Which orbitals give the best lower bound from a few operators: 2 electrons in 4 orbitals of the cation B=C[CH2+]

The cation C₂H₄B⁺ (SMILES B=C[CH2+], with its heavy atoms numbered from the left). It lies in the xy plane. Bond lengths in Å: B–C2 1.43; C2–C3 1.35. We keep 2 electrons in 4 localized RHF/cc-pVDZ orbitals, and freeze the other 18. Filled in the mean field: 1 = πz(B–C2–C3). Empty: 2 = p(B), 3 = πz*(B–C2), 4 = πz*(C2–C3).

Let a_p and b_p remove an up and a down electron from orbital p, and E_pq = a_p†a_q + b_p†b_q. Then H = Σ h_pq E_pq + ½ Σ (pq|rs) (E_pq E_rs − δ_qr E_ps) is defined by these rounded integrals, with h_pq = h_qp and (pq|rs) = (qp|rs) = (rs|pq). Any others are set to zero. That can drop small repulsion integrals. With that and the rounding, this H is only a model of the active space. Energies are in millihartree.
h11 = −1057, h22 = −669, h33 = −655, h44 = −737, h13 = 58, h14 = −40, h34 = −72
(11|11) = 423, (11|22) = 287, (11|33) = 320, (11|44) = 419, (22|22) = 482, (22|33) = 420, (22|44) = 232, (33|33) = 452, (33|44) = 261, (44|44) = 521
(12|12) = 4, (13|13) = 58, (14|14) = 111, (23|23) = 22, (34|34) = 19
(11|13) = −58, (11|14) = 40, (11|34) = −28, (22|13) = 54, (22|14) = 55, (22|34) = −11, (33|13) = 50, (33|14) = 62, (33|34) = −15, (44|13) = −80, (44|14) = −48, (44|34) = −4
(12|23) = 8, (13|14) = −2, (13|34) = 15, (14|34) = −40

E₀ is the lowest energy of this finite-basis H for 2 electrons with total spin 0. ⟨H⟩ is linear in the moments γ_pq = ⟨E_pq⟩ and Γ(pq|rs) = ⟨E_pq E_rs⟩ − δ_qr γ_ps, the spin-free one- and two-electron reduced density matrices (RDMs). As H is real, we can take the state to be real, with γ_pq = γ_qp and Γ(pq|rs) = Γ(rs|pq) = Γ(qp|sr). Minimizing ⟨H⟩ over all values of the moments that meet a chosen set of necessary conditions is a semidefinite program, and gives a lower bound (the variational 2-RDM method, or bootstrap).

Our operators are the excitations E_pq, the triplet excitations M_pq = √6 b_p†a_q, the singlet pairs S_pq = b_q a_p + b_p a_q, the triplet pairs T_pq = √6 a_q a_p, the hole pairs S† and T†, and c_p = √2 a_p and c†. The square roots only clear fractions. Averaging a state over all directions of its spin leaves γ and Γ unchanged, so we always do so, for trial states too. Then γ and Γ determine the averages of our operators' products. Normal ordering gives
⟨E_pq†E_rs⟩ = δ_pr γ_qs + Γ(qp|rs)
⟨M_pq†M_rs⟩ = 3δ_pr γ_qs − Γ(qp|rs) − 2Γ(qs|rp)
⟨S_pq†S_rs⟩ = Γ(pr|qs) + Γ(ps|qr)
⟨T_pq†T_rs⟩ = Γ(pr|qs) − Γ(ps|qr)
⟨c_p†c_q⟩ = γ_pq
For holes, add 2δ_pq w_rs + 2δ_rs w_pq − δ_ps w_rq − δ_rq w_ps to each Γ(pq|rs), where w = δ − γ.

The N-representability conditions that we impose are:
- Sum rules, two for the number of electrons and one for the total spin: R = Σ γ_pp − 2, R_pq = Σ_r Γ(pq|rr) − γ_pq and V_pq = Σ_r Γ(pr|rq) − γ_pq are zero.
- Box bounds: 0 ≤ γ_pp ≤ 2, 0 ≤ Γ(pp|qq) ≤ 4, and any other γ is within ±1 and Γ within ±2.
- ⟨A†A⟩ ≥ 0 for each single operator A above.
- The square O†O has ⟨O†O⟩ ≥ 0 for every real combination O of the operators in a chosen basis, so that their moment matrix ⟨A†B⟩ is positive semidefinite. It has a block for each type of operator, and the constant 1 counts as type E. Complete blocks give the P (S, T), Q (S†, T†) and G (E, M) conditions. With only two electrons, P alone would already be exact.

This H is small enough to diagonalize, so we do that first. To make a trial state, we take the main kets of the exact lowest state, and optimize and round their amplitudes. This trial state, which we don't normalize, gives an upper bound. In its kets, pq creates the singlet pair a_p†b_q† + a_q†b_p†, and pp creates a_p†b_p†.
ψ = 100|11⟩ − 16|44⟩ − 7|33⟩ − 3|14⟩ − 3|34⟩
Its energy is U ≈ −1712.435, and its correlation energy, counted from its first ket, is 21. The orbitals hold 1.94, 0.00, 0.01 and 0.05 electrons. By the gap we mean U minus the lower bound, and by a gain or loss a rise or fall of the lower bound. We also solve with complete blocks beforehand, and use that bound and E₀ to judge our progress and decide when to stop.

We start with these operators in the basis:
Complete blocks: T
The bound is then −4385.

A complete block is the same condition in any orbitals, but a few operators are not, and nor are the box bounds. We add up to 10 operators in these orbitals, and then start again in delocalized orbitals and atom-centred orbitals that span the same space. To set that budget, we made a first run in each set of orbitals, not shown here. Each could go past 9 operators while its gap was still large, but had to stop once it had 21 or more. They added 10, 16 and 18 respectively. We took the smallest number, but at least 9. At each step we look for single operators or small groups that would rule out the current minimizer, and shortlist them, mainly by cheap estimates that use ψ. We try each candidate by solving again, and keep the one that raises the bound most per operator. Those that we show or work through are picked afterwards: the winner, and a sample that favours large gains and violations. Choices are made before rounding, and ties or very near ties are broken arbitrarily. Gains, losses and computed bounds follow from the rounded gaps, so a very small gain or loss shows as zero. Moments, matrix entries, weights and other diagnostics are each rounded from unrounded values, so they can disagree in the last digits, or show as zero when small. Numbers are computed in floating point unless they are called proved. Proved bounds are rounded outwards, and the windows between them come from the printed numbers, as do percentages. By the minimizer we mean the optimal moments, taken near their analytic centre if they aren't unique.

The dual solution is a certificate: it writes ⟨H⟩ as the bound plus nonnegative terms, such as weighted squares. A term's slack is its value in ψ, so the slacks add up to the gap and show where the bound, or ψ, falls short. In a tight certificate, an operator's square can therefore have a large weight only if the operator nearly annihilates ψ. A certificate's split into squares isn't unique, so squares that we quote in different places can come from different splits. In tables, O combines the new operators, and perhaps some already in the basis, so that its square has a negative average at the minimizer.

Step 1. The gap is 2673. We try 22 candidates, and show 6.
Terms with most slack, taking at most one from each block: 216(2 + Γ(13|33)) has 432; 176(2 − Γ(14|44)) has 350; 120(2 + Γ(13|22)) has 241.
The off-diagonal moments that lower the minimizer's energy most, relative to ψ, are Γ(13|44) = 2 (0.00 in ψ; coefficient −160 in ⟨H⟩, counting every term with this moment), Γ(14|33) = −2 (0.00 in ψ; coefficient 124 in ⟨H⟩) and Γ(14|22) = −2 (0.00 in ψ; coefficient 110 in ⟨H⟩).
add | O | ⟨O†O⟩ | in ψ | gain
E13, E33 | E13 + E33 | −4.0 | 0.03 | 432
M12, M32 | M12 − M32 | −12 | 0 | 480
M13, M33 | M13 − M33 | −12 | <0.1 | 432
M31, M43, M44 | M43 − M44 − 0.6 M31 | −30 | 2.1 | 463
M43, M44 | M43 − M44 | −18 | <0.1 | 58
S14, S34, S44 | S14 − S34 − S44 | −24 | 0.1 | 882
We keep S14, S34 and S44. The new certificate has S44 in the square of S44 − 0.7 S14 + 0.07 S34, with weight 74.

Step 2. The gap is 1791. We try 22 candidates, and show 9.
Slack in each block or other part of the certificate, leaving out any that rounds to zero: box bounds 1773, single operators 12, S 6.
Terms with most slack: 216(2 − Γ(11|13)) has 432; 216(1 + γ13) has 216.
(a) The minimizer has Γ(11|34) = 2 (0.00 in ψ; coefficient −56 in ⟨H⟩), Γ(13|41) = 2 (0.00 in ψ; coefficient −4 in ⟨H⟩), Γ(11|33) = 0, Γ(11|44) = 0, Γ(13|31) = 0 and Γ(14|41) = 0. For O = S13 − S14,
⟨O†O⟩ = [Γ(11|33) + Γ(13|31)] + [Γ(11|44) + Γ(14|41)] − 2[Γ(11|34) + Γ(13|41)] = 0.00 + 0.00 − 8.00 = −8.00, against less than 0.01 in ψ.
Adding S13 would constrain Γ(14|34), Γ(13|34), Γ(14|33), Γ(11|34) and Γ(13|41), whose box-bound terms have slack 160 + 44 + 44 + 30 + 30 = 308. It gains 346.
(b) The minimizer has Γ(11|13) = 2 (0.00 in ψ; coefficient −116 in ⟨H⟩) and Γ(14|34) = 2 (0.00 in ψ; coefficient −80 in ⟨H⟩). For A = S11†, B = S13† and C = S44†,
⟨A†A⟩ = 4 − 4γ11 + 2Γ(11|11) = 0
⟨A†B⟩ = −2γ13 + 2Γ(11|13) = 6, ⟨B†B⟩ = 2 − γ11 − γ33 + Γ(11|33) + Γ(13|31) = 0
⟨A†C⟩ = 2Γ(14|14) = −4, ⟨B†C⟩ = 2Γ(14|34) = 4, ⟨C†C⟩ = 4 − 4γ44 + 2Γ(44|44) = 4
So O = A − B + 0.6C has ⟨O†O⟩ = −20, against 0.8 in ψ.
Adding S11†, S13† and S44† would constrain Γ(11|13), γ13, Γ(14|14) and Γ(14|34), whose box-bound terms have slack 432 + 216 + 188 + 160 = 996. They gain 999.
Gains from other candidates: E13, E14 and E43 → 384; E21 and E23 → 245; M11 and M13 → 648; M11, M13 and M41 → 715; S11, S13 and S33 → 1214; S33 → 106; S11† and S13† → 648.
We keep S11, S13 and S33.

Step 3. The gap is 577. We try 22 candidates, and show 10.
Terms with most slack: 240(1 + γ13) has 240; 166(1 − γ34) has 164.
(a) The minimizer has γ13 = −1 (0.00 in ψ; coefficient 116 in ⟨H⟩) and γ14 = −1 (−0.05 in ψ; coefficient −80 in ⟨H⟩). For A = S11†, B = S13† and C = S14†,
⟨A†A⟩ = 4 − 4γ11 + 2Γ(11|11) = 0.05
⟨A†B⟩ = −2γ13 + 2Γ(11|13) = 2.92, ⟨B†B⟩ = 2 − γ11 − γ33 + Γ(11|33) + Γ(13|31) = 0.26
⟨A†C⟩ = −2γ14 + 2Γ(11|14) = 2.07, ⟨B†C⟩ = −γ34 + Γ(11|34) + Γ(13|41) = −0.98, ⟨C†C⟩ = 2 − γ11 − γ44 + Γ(11|44) + Γ(14|41) = 0.13
So O = A − 0.9B − 0.7C has ⟨O†O⟩ = −9.1, against 0.19 in ψ.
Adding S11†, S13† and S14† would constrain γ13, γ34 and γ14, whose box-bound terms have slack 240 + 164 + 29 = 433. They gain 370.
(b) The minimizer has Γ(13|22) = −1.43 (0.00 in ψ; coefficient 108 in ⟨H⟩) and Γ(14|22) = −1.03 (0.00 in ψ; coefficient 110 in ⟨H⟩). For A = M12, B = M32 and C = M42,
⟨A†A⟩ = 3γ22 − 2Γ(11|22) − Γ(12|21) = 0
⟨A†B⟩ = −Γ(12|23) − 2Γ(13|22) = 4.30, ⟨B†B⟩ = 3γ22 − 2Γ(22|33) − Γ(23|32) = 0
⟨A†C⟩ = −Γ(12|24) − 2Γ(14|22) = 3.10, ⟨B†C⟩ = −2Γ(22|34) − Γ(23|42) = −2.97, ⟨C†C⟩ = 3γ22 − 2Γ(22|44) − Γ(24|42) = 0
So O = A − B − 0.9C has ⟨O†O⟩ = −20, against 0 in ψ.
Adding M12, M32 and M42 gains 493.
Gains from other candidates: E21, E23 and E32 → 304; E43 and E44 → 148; M12, M21 and M23 → 39; M12 and M23 → 31; M13 and M22 → 298; M33 and M34 → 155; S22 → 83; S11† and S13† → 284.
We keep M12, M32 and M42. Since M12 takes an electron from the nearly empty p(B), it nearly annihilates ψ, and its square averages to about 0 there. The new certificate has M12 in the square of M12 − 0.8 M32 − 0.1 M42, with weight 50, and its cross terms with M12 supply 20 of the coefficient 110 of Γ(14|22) in ⟨H⟩.

Step 4. The gap is 84.0. We try 3 candidates.
Slack by part: box bounds 84.
(a) The minimizer has Γ(12|32) = −2 (0.00 in ψ; coefficient 16 in ⟨H⟩), γ22 = 0, γ33 = 0.01, Γ(11|22) = 0, Γ(12|21) = 0, Γ(22|33) = 0 and Γ(23|32) = 0. For O = M12 − M23,
⟨O†O⟩ = [3γ22 − 2Γ(11|22) − Γ(12|21)] + [3γ33 − 2Γ(22|33) − Γ(23|32)] + 6Γ(12|32) = 0.00 + 0.03 − 12.00 = −11.97, against less than 0.1 in ψ.
Adding M23 would constrain Γ(23|23) and Γ(12|32), whose box-bound terms have slack 44 + 32 = 76. It gains 75.9.
(b) The minimizer has Γ(12|12) = −2 (0.00 in ψ; coefficient 4 in ⟨H⟩) and γ11 = 1.94. For O = M12 − 0.6 M21,
⟨O†O⟩ = [3γ22 − 2Γ(11|22) − Γ(12|21)] + 0.36[3γ11 − 2Γ(11|22) − Γ(12|21)] + 3.6Γ(12|12) = 0.00 + 2.10 − 7.20 = −5.10, against 2.1 in ψ.
Adding M21 would constrain Γ(12|32) and Γ(12|12), whose box-bound terms have slack 32 + 8 = 40. It gains 35.8.
(c) The minimizer has Γ(11|33) = 0.00, Γ(13|31) = 0.00 and Γ(22|22) = 0. For O = S13 + S22,
⟨O†O⟩ = [Γ(11|33) + Γ(13|31)] + 2Γ(22|22) + 4Γ(12|32) = 0.00 + 0.00 − 8.00 = −8.00, against 0 in ψ.
Adding S22 would constrain Γ(23|23), Γ(12|32) and Γ(12|12), whose box-bound terms have slack 44 + 32 + 8 = 84. It gains 83.9.
We keep S22, which takes a singlet pair from p(B). Since S22 takes an electron from the nearly empty p(B), it nearly annihilates ψ, and its square averages to about 0 there. The new certificate has S22 in the square of S22 + 0.21 S33 + 0.15 S13 + 0.04 S11, with weight 26, and its cross terms with S22 supply all of the coefficient 22 of Γ(23|23) in ⟨H⟩.

With 10 operators added, the bound is −1712.510 and the gap is 0.075.

For a proof in whole numbers, we take the conditions that we chose, and leave out operators or split blocks wherever that loses little. We then search for whole numbers near their sum-of-squares certificate for 100⟨H⟩, by lattice reduction and simulated annealing, having found nothing good enough for 20⟨H⟩ or 40⟨H⟩. Each Gram matrix Z below is given by its lower triangle. It is positive semidefinite, since in Gaussian elimination every pivot is positive, and so Σ Z_AB ⟨A†B⟩ ≥ 0.

M32: 6712
M12: −4000 3590
M42: 2767 −500 2280
Pivots: 6712, 1206, 45

S34: 29975
S14: −3100 22420
S33: −4350 750 21363
S44: −3800 −4400 475 18982
S13: 1850 −5100 5400 −2000 18315
S22: 0 0 550 0 400 2528
S11: −100 0 1450 2775 0 100 538
Pivots: 29975, 22099, 20728, 17461, 15066, 2509, 0.01

T34: 84139
T13: 150 70289
T14: −2300 −2134 62462
Pivots: 84139, 70289, 62335

Sum rules: −85626 R − 6352 R11 − 5200 R13 + 9000 R14 + 41456 R22 − 51474 R33 + 8868 R34 − 36630 R44 + 26426 V11 − 6400 V13 − 1000 V14 − 22436 V22 + 31348 V33 + 5532 V34 + 24716 V44
Subtract the averages of all these from 100⟨H⟩. For example, these coefficients of 100⟨H⟩ split as follows:
γ14: −8000 = −8000 (sum rules)
γ34: −14400 = −14400 (sum rules)
Γ(11|14): 8000 = 8000 (sum rules)
Γ(13|13): 5800 = 5800 (S)
Γ(14|14): 11100 = 11100 (S)
The remainder is −171252 + 12γ44 + 776Γ(11|22) + 1222Γ(11|33) + 24Γ(22|22) + 65442Γ(22|33) + 22934Γ(22|44) + 2Γ(23|42) + 90Γ(33|44), which by the box bounds is at least −171256.
So E₀ ≥ −171256/100. The computed bound was −1712.510, so this shorter proof gives up 0.050.

With the trial state, we have proved −1712.560 ≤ E₀ ≤ −1712.434, a window of 0.126, or 0.60% of ψ's correlation energy. Our earlier diagonalization gave E₀ ≈ −1712.461, so the lower bound is off by 0.099 and the upper by 0.027.

Now take delocalized orbitals. In terms of the first set of orbitals χ, they are:
1 = πz(B–C2–C3) ≈ χ1
2 = πz*(B–C2) + πz*(C2–C3) ≈ 0.79χ3 + 0.61χ4
3 = p(B) ≈ χ2
4 = πz*(B–C2) − πz*(C2–C3) ≈ 0.61χ3 − 0.79χ4
The integrals are rounded afresh, so E₀ may change a little:
h11 = −1057, h22 = −756, h33 = −669, h44 = −636, h12 = 21, h14 = 68, h24 = 57
(11|11) = 423, (11|22) = 330, (11|33) = 287, (11|44) = 409, (22|22) = 370, (22|33) = 339, (22|44) = 352, (33|33) = 482, (33|44) = 313, (44|44) = 423
(12|12) = 76, (13|13) = 4, (14|14) = 93, (23|23) = 15, (24|24) = 109, (34|34) = 8
(11|12) = −21, (11|14) = −68, (11|24) = −41, (22|14) = 24, (22|24) = 3, (33|12) = 76, (33|14) = −10, (33|24) = 94, (44|12) = −16, (44|14) = −53, (44|24) = −32
(12|14) = −25, (12|24) = 85, (13|23) = 7, (13|34) = 4, (14|24) = −14, (23|34) = 10

As before, we first diagonalize H, solve with complete blocks, and make a trial state:
ψ = 200|11⟩ − 26|22⟩ − 19|44⟩ + 10|24⟩ − 5|12⟩ + 5|14⟩
Its energy is U ≈ −1712.415, and its correlation energy, counted from its first ket, is 21. The orbitals hold 1.94, 0.04, 0.00 and 0.02 electrons.

With the same starting basis, the bound is −5213.

Step 1. The gap is 3501. We try 22 candidates, and show 8.
Terms with most slack: 170(2 + Γ(12|42)) has 339; 162(2 + Γ(12|24)) has 324; 162(2 + Γ(14|22)) has 323.
Off the diagonal, the energy is lowered most by Γ(24|33) = −2 (0.00 in ψ; coefficient 188 in ⟨H⟩), Γ(12|24) = −2 (0.00 in ψ; coefficient 170 in ⟨H⟩), Γ(12|42) = −2 (−0.01 in ψ; coefficient 170 in ⟨H⟩) and Γ(12|33) = −2 (0.00 in ψ; coefficient 152 in ⟨H⟩).
add | O | ⟨O†O⟩ | in ψ | gain
M11, M12, M14 | M14 + 0.9 M11 + 0.9 M12 | −42 | 0.1 | 670
M11, M12, M14, M22 | M14 + 0.9 M12 + 0.8 M11 − 0.6 M22 | −53 | 0.1 | 1130
M12, M14, M22, M33 | M12 + M14 − 0.7 M22 − 0.7 M33 | −52 | 0.1 | 1674
M12, M14, M33 | M12 + M14 − 0.9 M33 | −40 | <0.1 | 912
M23, M43 | M23 − M43 | −12 | 0 | 528
M33, M42 | M33 − M42 | −12 | 0.1 | 544
S12, S24 | S12 + S24 | −8.0 | <0.01 | 648
S11†, S12†, S24†, S44† | S11† − 0.9 S12† − 0.8 S24† + 0.8 S44† | −31 | 2.9 | 884
We keep M12, M14, M22 and M33.

Step 2. The gap is 1827. We try 22 candidates, and show 9.
Slack by part: box bounds 1812, single operators 8, M 7.
Terms with most slack: 170(2 + Γ(12|42)) has 339; 109(2 + Γ(24|24)) has 221; 101(2 + Γ(24|33)) has 202.
Off the diagonal, the energy is lowered most by Γ(24|33) = −2 (0.00 in ψ; coefficient 188 in ⟨H⟩), Γ(12|42) = −2 (−0.01 in ψ; coefficient 170 in ⟨H⟩) and Γ(24|24) = −2 (0.02 in ψ; coefficient 109 in ⟨H⟩).
add | O | ⟨O†O⟩ | in ψ | gain
E12, E24 | E12 + E24 | −4.0 | 0.06 | 340
E24, E42 | E24 + E42 | −4.0 | 0.12 | 218
M21 | M12 − 0.6 M21 | −5.0 | 1.3 | 235
M24 | M12 − M24 | −12 | 0.1 | 886
M42 | M14 + M42 | −12 | 0.1 | 600
S14, S22, S33 | S14 + S22 + S33 | −24 | <0.1 | 386
S22, S44 | S22 + S44 | −8.0 | 0.20 | 218
S23, S34 | S23 + S34 | −8.0 | 0 | 404
S11†, S12†, S33† | S11† + S12† + 0.7 S33† | −17 | 2.1 | 72
We keep M24.

Step 3. The gap is 941. We try 22 candidates, and show 9.
Terms with most slack: 109(2 + Γ(24|24)) has 221; 93(2 + Γ(14|14)) has 169.
(a) The minimizer has Γ(24|24) = −2 (0.02 in ψ; coefficient 109 in ⟨H⟩), Γ(22|22) = 0 and Γ(44|44) = 0. For O = S22 + S44,
⟨O†O⟩ = 2Γ(22|22) + 2Γ(44|44) + 4Γ(24|24) = 0.00 + 0.00 − 8.00 = −8.00, against 0.20 in ψ.
Adding S22 and S44 would constrain Γ(24|24), whose box-bound term has slack 221. They gain 218.
(b) The minimizer has Γ(11|14) = 1.46 (0.05 in ψ; coefficient −136 in ⟨H⟩), γ14 = −0.54 (0.04 in ψ; coefficient 136 in ⟨H⟩), γ11 = 2, γ44 = 0, Γ(11|11) = 2, Γ(11|44) = 0 and Γ(14|41) = 0. For O = M11 + M14,
⟨O†O⟩ = [3γ11 − 3Γ(11|11)] + [3γ44 − 2Γ(11|44) − Γ(14|41)] + 2[3γ14 − 3Γ(11|14)] = 0.00 + 0.00 − 12.00 = −12.00, against less than 0.1 in ψ.
Adding M11 gains 112.
(c) The minimizer has Γ(14|24) = 2 (0.00 in ψ; coefficient −28 in ⟨H⟩), γ22 = 0, Γ(22|44) = 0 and Γ(24|42) = 0. For O = M14 + M42,
⟨O†O⟩ = [3γ44 − 2Γ(11|44) − Γ(14|41)] + [3γ22 − 2Γ(22|44) − Γ(24|42)] − 6Γ(14|24) = 0.00 + 0.00 − 12.00 = −12.00, against 0.1 in ψ.
Adding M42 would constrain Γ(24|24) and Γ(14|24), whose box-bound terms have slack 221 + 56 = 277. It gains 326.
Gains from other candidates: E14 and E41 → 159; E24 and E42 → 218; M41 → 311; M44 → 112; S11 and S44 → 162; S11†, S24† and S44† → 256.
We keep M42.

Steps 4 to 6, showing only what we keep:
step | gap | add | O | ⟨O†O⟩ | in ψ | gain
4 | 615 | M41 | M12 + 0.6 M41 | −5.0 | 1.9 | 237
5 | 378 | M21 | M12 − M21 | −9.2 | 4.4 | 117
6 | 261.1 | M11 | M11 + 0.9 M14 | −10 | <0.1 | 87.2

With 9 operators added, the bound is −1886.3 and the gap is 173.9. We stop here, because our budget has room for only 1 more operator, and we find no candidate that fits.

The sum-of-squares certificate for the conditions that we chose, rounded to rational numbers and verified in exact arithmetic, proves E₀ ≥ −1886.4. These are some of its main squares:
weight | operator | slack
105 | M33 − 0.53 M12 − 0.37 M24 + 0.28 M22 + … | 2
77 | M14 − 0.94 M22 − 0.2 M41 − 0.14 M24 + … | 7
57 | M12 − 0.84 M24 + 0.14 M42 − 0.12 M11 + … | 4
To see why M14 and M41 go together, note that M14|44⟩ = −M41|11⟩. These kets have amplitudes −19 and 200 in ψ, so they cancel in M14 − 0.095 M41. Its square averages to 0.015 in ψ, against 0.067 for M14 alone.

With the trial state, we have proved −1886.4 ≤ E₀ ≤ −1712.4, a window of 174.0, or 8.3 times ψ's correlation energy. Our earlier diagonalization gave E₀ ≈ −1712.42, so the lower bound is off by 173.98 and the upper by 0.02.

Now take atom-centred orbitals. In terms of the first set of orbitals χ, they are:
1 = pz(B) ≈ 0.38χ1 + 0.92χ3 + 0.07χ4
2 = pz(C2) ≈ 0.76χ1 − 0.35χ3 + 0.56χ4
3 = pz(C3) ≈ 0.54χ1 − 0.16χ3 − 0.83χ4
4 = p(B) ≈ χ2
The integrals are rounded afresh, so E₀ may change a little:
h11 = −683, h22 = −946, h33 = −820, h44 = −669, h12 = −131, h13 = 16, h23 = −144
(11|11) = 498, (11|22) = 304, (11|33) = 186, (11|44) = 439, (22|22) = 631, (22|33) = 333, (22|44) = 308, (33|33) = 622, (33|44) = 192, (44|44) = 482
(12|12) = 5, (14|14) = 25, (23|23) = 6, (24|24) = 2
(11|12) = −4, (11|23) = −3, (22|12) = −10, (22|13) = 2, (22|23) = −11, (33|12) = −2, (33|23) = −11, (44|12) = −5, (44|23) = −4

As before, we first diagonalize H, solve with complete blocks, and make a trial state:
ψ = 100|22⟩ + 96|23⟩ + 56|12⟩ + 51|13⟩ + 40|33⟩ + 15|11⟩
Its energy is U ≈ −1712.536, and its correlation energy, counted from the determinant of its most occupied natural orbitals, is 22. The orbitals hold 0.29, 1.07, 0.64 and 0.00 electrons.

With the same starting basis, the bound is −2205.

Steps 1 and 2, showing only what we keep:
step | gap | add | O | ⟨O†O⟩ | in ψ | gain
1 | 492 | c1, c2, c3 | c1 − 0.7 c2 + 0.7 c3 | −2.8 | 0.15 | 246
2 | 245.8 | S11, S44 | S11 + S44 | −8.0 | 0.02 | 50.0

Step 3. The gap is 195.8. We try 22 candidates, and show 7.
Slack by part: box bounds 147, single operators 29, S 1, c 19.
Terms with most slack: 14(2 − Γ(23|33)) has 25; 14(2 − Γ(22|23)) has 22.
Off the diagonal, the energy is lowered most by Γ(23|33) = 2 (0.18 in ψ; coefficient −22 in ⟨H⟩), Γ(12|22) = 2 (0.27 in ψ; coefficient −20 in ⟨H⟩), Γ(22|23) = 2 (0.46 in ψ; coefficient −22 in ⟨H⟩) and γ23 = 0.89 (0.78 in ψ; coefficient −288 in ⟨H⟩).
add | O | ⟨O†O⟩ | in ψ | gain
E21, E22, E23 | E22 − 0.9 E21 − 0.8 E23 | −9.0 | 0.09 | 54.2
E32, E33 | E33 − 0.8 E32 | −2.7 | 0.14 | 23.8
M21, M22 | M21 + 0.7 M22 | −5.0 | 2.4 | 17.6
M22, M31, M32 | M31 − M32 − 0.8 M22 | −31 | 0.7 | 42.8
M22, M32 | M32 + 0.8 M22 | −7.1 | 0.82 | 21.5
S12 | S11 + 0.9 S12 | −5.2 | 0.41 | 3.1
S22 | S11 + S22 | −8.0 | 1.3 | 14.0
We keep E21, E22 and E23. The operator E22 − 2 E21 takes an electron from the antibonding combination of pz(C2) and pz(B), φ2 − 2φ1 (where φ_p is orbital p), which holds only 0.008 electrons. So its square averages to only 0.048 in ψ, against 1.6 for E22 alone. The new certificate has E22 in the square of E22 − 0.55 E23 − 0.47 E21, with weight 13, and its cross terms with E22 supply −14 of the coefficient −22 of Γ(22|23) in ⟨H⟩.

Step 4. The gap is 141.6. We try 23 candidates, and show 10.
Slack by part: box bounds 93, single operators 28, E 2, S 1, c 18.
Terms with most slack: 14(2 − Γ(23|33)) has 25; the square of c3 − 0.82 c2 − 0.16 c1 with weight 146 has 15.
(a) The minimizer has Γ(12|12) = −2 (0.07 in ψ; coefficient 5 in ⟨H⟩), Γ(11|11) = 0 and Γ(22|22) = 0. For O = S11 + S22,
⟨O†O⟩ = 2Γ(11|11) + 2Γ(22|22) + 4Γ(12|12) = 0.00 + 0.00 − 8.00 = −8.00, against 1.3 in ψ.
Adding S22 would constrain Γ(12|12) and Γ(24|24), whose box-bound terms have slack 10 + 4 = 14. It gains 14.0.
(b) The minimizer has γ11 = 0.21, γ22 = 1 and Γ(12|21) = 0.21. For O = E21 + 0.8 E12,
⟨O†O⟩ = [γ11 + Γ(12|21)] + 0.64[γ22 + Γ(12|21)] + 1.6Γ(12|12) = 0.42 + 0.77 − 3.20 = −2.01, against 1.3 in ψ.
Adding E12 would constrain Γ(12|12), whose box-bound term has slack 10. It gains 8.6.
(c) The minimizer has Γ(14|42) = 2 (0.00 in ψ; coefficient 0 in ⟨H⟩), Γ(12|44) = 2 (0.00 in ψ; coefficient −10 in ⟨H⟩), γ44 = 0, Γ(11|22) = 0.21 and Γ(44|44) = 0. For O = M21 + M44,
⟨O†O⟩ = [3γ11 − 2Γ(11|22) − Γ(12|21)] + [3γ44 − 3Γ(44|44)] − 2[Γ(12|44) + 2Γ(14|42)] = 0.00 + 0.00 − 12.00 = −12.00, against 0.4 in ψ.
Adding M21 and M44 would constrain Γ(12|44) and Γ(14|42), whose box-bound terms have slack 2 + 2 = 4. They gain 5.1.
Gains from other candidates: E31 → 4.5; E33 → 22.2; M23 and M33 → 28.1; M31 and M32 → 9.0; S12 → 1.1; S11† and S22† → 9.6; S22† and S33† → 11.9.
We keep E33, which counts the electrons in pz(C3). The new certificate has E33 in the square of E33 − 0.83 E23 + 0.24 E21 + 0.09 E22, with weight 8.4, and its cross terms with E33 supply −14 of the coefficient −22 of Γ(23|33) in ⟨H⟩.

Step 5. The gap is 119.4. We try 10 candidates, and show 7.
(a) The minimizer has Γ(12|12) = −2 (0.07 in ψ; coefficient 5 in ⟨H⟩), Γ(11|11) = 0 and Γ(22|22) = 0. For O = S11 + S22,
⟨O†O⟩ = 2Γ(11|11) + 2Γ(22|22) + 4Γ(12|12) = 0.00 + 0.00 − 8.00 = −8.00, against 1.3 in ψ.
Adding S22 would constrain Γ(12|12) and Γ(24|24), whose box-bound terms have slack 10 + 4 = 14. It gains 14.0.
(b) The minimizer has Γ(23|33) = 1.15 (0.18 in ψ; coefficient −22 in ⟨H⟩), Γ(23|23) = −2 (0.19 in ψ; coefficient 6 in ⟨H⟩), γ22 = 1, γ23 = 0.91, γ33 = 0.82, Γ(23|32) = 0.82 and Γ(33|33) = 0. For O = E33 − 0.9 E32 − 0.8 E23,
⟨O†O⟩ = [γ33 + Γ(33|33)] + 0.81[γ22 + Γ(23|32)] + 0.64[γ33 + Γ(23|32)] − 1.8[γ23 + Γ(23|33)] − 1.6Γ(23|33) + 1.44Γ(23|23) = 0.82 + 1.47 + 1.05 − 3.71 − 1.84 − 2.88 = −5.09, against 0.88 in ψ.
Adding E32 would constrain Γ(23|23), whose box-bound term has slack 13. It gains 42.6.
Gains from other candidates: the constant → 3.7; E12 → 7.7; E31 → 3.6; E44 → 6.8; S12 → 2.9.
We keep E32, which moves an electron from pz(C2) to pz(C3). The operator E32 − 1.3 E33 takes an electron from the antibonding combination of pz(C2) and pz(C3), φ2 − 1.3φ3, which holds only 0.05 electrons. So its square averages to only 0.22 in ψ, against 1.5 for E32 alone. The new certificate has E32 in the square of E33 − 0.53 E32 − 0.47 E22 − 0.12 E23, with weight 46, and its cross terms with E32 supply −49 of the coefficient −288 of γ23 in ⟨H⟩.

With 10 operators added, the bound is −1789.3 and the gap is 76.8.

For a proof in whole numbers, we take the conditions that we chose, and leave out operators or split blocks wherever that loses little. We then search for whole numbers near their sum-of-squares certificate for 2⟨H⟩, by lattice reduction and simulated annealing. Each Gram matrix Z below is given by its lower triangle. It is positive semidefinite, since in Gaussian elimination every pivot is positive, and so Σ Z_AB ⟨A†B⟩ ≥ 0.

E33: 159
E22: −112 94
E23: 33 −41 37
E32: −49 25 6 24
E21: 4 −12 4 0 13
Pivots: 159, 15, 9.3, 0.23, 0.14

S44: 186
S11: 13 127
Pivots: 186, 126

T34: 7
T14: −4 3
Pivots: 7, 0.71

c1: 458
c2: −258 296
c3: 28 −204 237
Pivots: 458, 151, 0.13

Sum rules: −1769 R + 45 R11 − 16 R12 + 8 R13 + 563 R22 − 12 R23 + 327 R33 − 356 R44 + 23 V11 − 8 V13 − 26 V22 − 23 V33 + 30 V44
Subtract the averages of all these from 2⟨H⟩. For example, these coefficients of 2⟨H⟩ split as follows:
γ12: −524 = −24 (E) − 516 (c) + 16 (sum rules)
γ13: 64 = 8 (E) + 56 (c)
γ23: −576 = −180 (E) − 408 (c) + 12 (sum rules)
Γ(12|22): −40 = −24 (E) − 16 (sum rules)
Γ(12|33): −8 = 8 (E) − 16 (sum rules)
Γ(13|22): 8 = 8 (sum rules)
Γ(22|23): −44 = −32 (E) − 12 (sum rules)
Γ(23|23): 12 = 12 (E)
Γ(23|32): 12 = 61 (E) − 49 (sum rules)
Γ(23|33): −44 = −32 (E) − 12 (sum rules)
The remainder is −3538 + 105γ44 + 176Γ(11|11) + 1186Γ(11|44) + 10Γ(12|12) − 4Γ(12|44) − 2Γ(14|14) + 409Γ(22|44) − 4Γ(23|44) + 4Γ(24|24) + 159Γ(33|33) + 406Γ(33|44) + 436Γ(44|44), which by the box bounds is at least −3586.
So E₀ ≥ −3586/2. The computed bound was −1789.3, so this shorter proof gives up 3.7.

With the trial state, we have proved −1793.0 ≤ E₀ ≤ −1712.5, a window of 80.5, or 3.7 times ψ's correlation energy. Our earlier diagonalization gave E₀ ≈ −1712.6, so the lower bound is off by 80.4 and the upper by 0.1.

Each set of orbitals has its own trial state, and complete blocks would leave them gaps of 0.026, 0.009 and 0.016. So to compare them, we give how far each gap is above that:
operators added, at most | localized orbitals | delocalized orbitals | atom-centred orbitals
0 | 2673 | 3501 | 492
2 | 2673 | 3501 | 492
4 | 1791 | 1827 | 245.8
6 | 577 | 615 | 195.8
8 | 577 | 261.1 | 141.6
10 | 0.049 | 173.9 | 76.8
The search in delocalized orbitals stopped at 9 operators, so its column can't improve beyond that.